A particle in an octomino

· · · A B
C · D E ·
F G H · ·

A to H are unit squares. Bound the lowest eigenvalue λ of the continuum −∇² in the lettered region, with ψ = 0 on its walls. How is the kinetic energy shared between the directions?

Bounds, including the ranges in percent, are rounded outwards (lower ones down, upper ones up). Gaps and those ranges come from the printed bounds.

Enlarging the region lowers λ, so the enclosing 5×3 box gives λ ≥ π²(1/25 + 1/9) ≥ 1.491. Rounding it into a disc of the same area 8 also lowers it (Faber–Krahn), so λ ≥ 2.4048²π/8 ≥ 2.271. Along a wall-to-wall chord of length ℓ, the kinetic energy is at least π²/ℓ² per unit probability. Summed over the axis-parallel chords through a point, 1/ℓ² is 1/9 + 1/4 = 13/36 in F and H; 1/4 + 1/4 = 1/2 in A, D and E; 1/9 + 1 = 10/9 in G; 1/4 + 1 = 5/4 in B and C. So λ ≥ 13π²/36 ≥ 3.564.

The inscribed 3×1 rectangle FGH gives λ ≤ 10π²/9 ≤ 10.97. A better trial state mixes the normalized ground states of four rectangles, each extended by zero: u₁ on FGH (3×1, level 10.97), u₂ on CF (1×2, level 12.34), u₃ on DE (2×1, level 12.34) and u₄ on DH (1×2, level 12.34). Where they overlap, (∫uᵢuⱼ, ∫∇uᵢ·∇uⱼ) is (0.214, 0.767) for u₁u₂ and u₁u₄; (0.360, 1.78) for u₃u₄. These are rounded to the safe side, and ψ = 10u₁ + 5u₂ + 4u₃ + 7u₄ has ∫ψ² ≥ 261.52 and ∫|∇ψ|² ≤ 2491.36, so λ ≤ 9.527.

Hersch's method gives each shared edge its own number p, and adds p∫ψ² over that edge to the energy on one side and −p∫ψ² on the other, which changes nothing in total. Each square then separates into intervals with these Robin coefficients at their ends (∞ at walls), and λ is at least the lowest square's level. The table gives each interval's two coefficients and its ground state, with rounded constants and coordinates measured within the square, and adds up the exact levels, each rounded down.

square | x ends: ground state | y ends: ground state | level ≥
A | (∞, 2): sin(2.29x) | (−0.7, ∞): sin(0.921(1−y)) | 5.23 + 0.84 = 6.07
B | (−2, ∞): sinh(1.92(1−x)) | (∞, ∞): sin(πy) | −3.67 + 9.86 = 6.19
C | (∞, ∞): sin(πx) | (−2, ∞): sinh(1.92(1−y)) | 9.86 − 3.67 = 6.19
D | (∞, 0): sin(πx/2) | (0.6, ∞): sin(1.88(1−y)) | 2.46 + 3.53 = 5.99
E | (0, ∞): cos(πx/2) | (∞, 0.7): sin(1.92y) | 2.46 + 3.68 = 6.14
F | (∞, −0.7): sin(0.921x) | (∞, 2): sin(2.29y) | 0.84 + 5.23 = 6.07
G | (0.7, −1.9): cosh(1.94x + 0.38) | (∞, ∞): sin(πy) | −3.76 + 9.86 = 6.10
H | (1.9, ∞): sin(2.27(1−x)) | (∞, −0.6): sin(1.05y) | 5.14 + 1.10 = 6.24

Hence λ ≥ 5.99, set by D. Subdividing tightens this. Each row below uses the optimal p on its grid for the lower bound, and Rayleigh–Ritz with piecewise biquadratic functions for the upper one. Graded parts grow as 1:3:5:… from both ends.

parts per side | numbers p | functions | lower | upper | gap/upper | time
1 | 7 | 15 | 6.11 | 8.21 | 26% | 9 ms
2 equal | 46 | 93 | 7.03 | 8.09 | 13% | 20 ms
4 equal | 220 | 441 | 7.53 | 8.01 | 6.0% | 40 ms
8 equal | 952 | 1905 | 7.77 | 7.98 | 2.6% | 0.1 s
8 graded | 952 | 1905 | 7.85 | 7.96 | 1.4% | 0.1 s
16 graded | 3952 | 7905 | 7.925 | 7.957 | 0.40% | 0.5 s

The certificate's 5.99 closes 55% of the gap between the chords' 3.564 and the upper bound 7.957.

Let T be the ground state's kinetic energy along the x axis. Multiplying that term by t is the same as dividing lengths along the axis by √t, and the new level is at most 7.957 + (t − 1)T.

t | lower | upper | hence
0.25 | 4.308 | 4.326 | T ≤ 4.87
0.64 | 6.390 | 6.431 | T ≤ 4.36
0.81 | 7.142 | 7.189 | T ≤ 4.29
1.21 | 8.666 | 8.724 | T ≥ 3.37
1.44 | 9.407 | 9.466 | T ≥ 3.29
4 | 13.562 | 13.587 | T ≥ 1.86

With 7.925 ≤ λ ≤ 7.957, T is 42% to 55% of λ along x (the best trial state has 48.4%).